Gap at charge neutrality of a Dirac cone in a rectangular superlattice with plane group p2gg

In the infinite plane, H = σ·p + U + mσz with p = −i∇ and

U = −2.5 C₂
m = 0.3 − 2 C₁
C₁ = sin 2x sin y
C₂ = sin x sin 2y

The coordinates are the phases of the reciprocal basis vectors b₁ and b₂, the second anticlockwise of the first, and energies are in units of ħ|b₁| times the cone's velocity. Reciprocal vectors G = (h, j) have integer entries, and |G|² = h² + 1.5j². Number the bands in order as …, −1, 1, …, continuing from the bare cones. Bound Δ = min E₁(k) − max E₋₁(k).

Bounds, including those on ‖W‖ and |k| below, are rounded outwards (lower ones down, upper ones up). Percentages and bounds on Δ come from the printed numbers.

Subdivision bounds the two entries of W = U + mσz: −3.18 ≤ 0.3 − 2 C₁ − 2.5 C₂ ≤ 3.78 and −3.78 ≤ −0.3 + 2 C₁ − 2.5 C₂ ≤ 3.18. So ‖W‖ ≤ 3.78.

H has no lowest level, so a truncated matrix A gives no bound by itself. In the window |E| < 0.64, and for |k| ≤ 0.791, an omitted wave keeps a margin d = |G| − 0.791 − 3.78 − 0.64. If every d is positive, the omitted block of H − E has an inverse between ±1/d, even while W is being switched on. So by the Schur complement, with N states kept, bands −1 and 1 lie between levels N/2 and N/2 + 1 of A − R and the same levels of A + R, where R = Σ W|p⟩⟨p|W/d over the omitted states. A bound counts only if it falls inside the window. Where a coarse search puts the edges:

states | least d | E₋₁ at Γ, in A | certified | E₁ at Γ, in A | certified
18 | (√4 − 0.791) − 4.42 ≈ −3.21 | −0.3000 | no bound | 0.3000 | no bound
42 | (√9 − 0.791) − 4.42 ≈ −2.21 | −0.1555 | no bound | 0.1555 | no bound
102 | (√22 − 0.791) − 4.42 ≈ −0.52 | −0.1516 | no bound | 0.1516 | no bound
166 | (√33 − 0.791) − 4.42 ≈ 0.53 | −0.1400 | [−0.161, −0.114] | 0.1400 | [0.114, 0.161]
266 | (√53.5 − 0.791) − 4.42 ≈ 2.10 | −0.1394 | [−0.146, −0.133] | 0.1394 | [0.133, 0.146]

In A, E₋₁ is too low with 18, 42 or 102 states, and E₁ is too high with 18, 42 or 102 states. The lattice's symmetries, with the spin turned to match and time reversed for each reflection, leave 1/4 of the zone, a quadrilateral with corners Γ = (0, 0), X = (1/2, 0), Y = (0, 1/2) and S = (1/2, 1/2).

k | bare cones | E₋₁ | E₁
Γ | 0, 0 | [−0.146, −0.133] | [0.133, 0.146]
X | −0.50, 0.50 | [−0.320, −0.307] | [0.307, 0.320]
Y | −0.61, 0.61 | [−0.532, −0.520] | [0.520, 0.532]
S | −0.79, 0.79 | [−0.551, −0.540] | [0.540, 0.551]

A is affine in k. On a triangle, the top Ritz value of A + R in the centre's states up to band −1 is convex, and so greatest at a corner. Six triangles give E₋₁ ≤ −0.076:

corners | top Ritz value there
Γ, (0, 1/4), (1/8, 1/8) | −0.093, −0.269, −0.191
Γ, X, (1/4, 1/4) | −0.076, −0.258, −0.274
(0, 1/4), Y, (1/4, 1/4) | −0.284, −0.509, −0.295
(1/8, 1/8), (0, 1/4), (1/4, 1/4) | −0.190, −0.276, −0.309
(1/4, 1/4), Y, S | −0.307, −0.490, −0.508
(1/4, 1/4), X, S | −0.305, −0.214, −0.490

For E₁, add to A − R a large multiple of the projector on the centre's states up to band −1. By its rank, the least eigenvalue is still at most the level that bounds E₁. That is concave, and so least at a corner. Six triangles give E₁ ≥ 0.076:

corners | least eigenvalue there
Γ, (0, 1/4), (1/8, 1/8) | 0.093, 0.269, 0.190
Γ, X, (1/4, 1/4) | 0.076, 0.257, 0.273
(0, 1/4), Y, (1/4, 1/4) | 0.284, 0.509, 0.295
(1/8, 1/8), (0, 1/4), (1/4, 1/4) | 0.190, 0.276, 0.309
(1/4, 1/4), Y, S | 0.307, 0.490, 0.507
(1/4, 1/4), X, S | 0.305, 0.214, 0.490

Conversely, E₋₁ ≥ −0.146 at Γ and E₁ ≤ 0.146 there too, so Δ ≤ 0.292. The slack is the distance to that, as a share of its size. Now bisect the worst cell repeatedly, each half keeping its parent's bound if that is better.

triangles | max E₋₁ ≤ | min E₁ ≥ | Δ ≥ | slack | time
6 + 6 | −0.076 | 0.076 | 0.152 | 48% | 1.5 s
24 + 24 | −0.132 | 0.132 | 0.264 | 9.6% | 7.2 s

So 0.264 ≤ Δ ≤ 0.292. Discarding the cells whose bounds rule them out puts the maximum within 0.26 of Γ and the minimum within 0.26 of Γ, up to symmetry.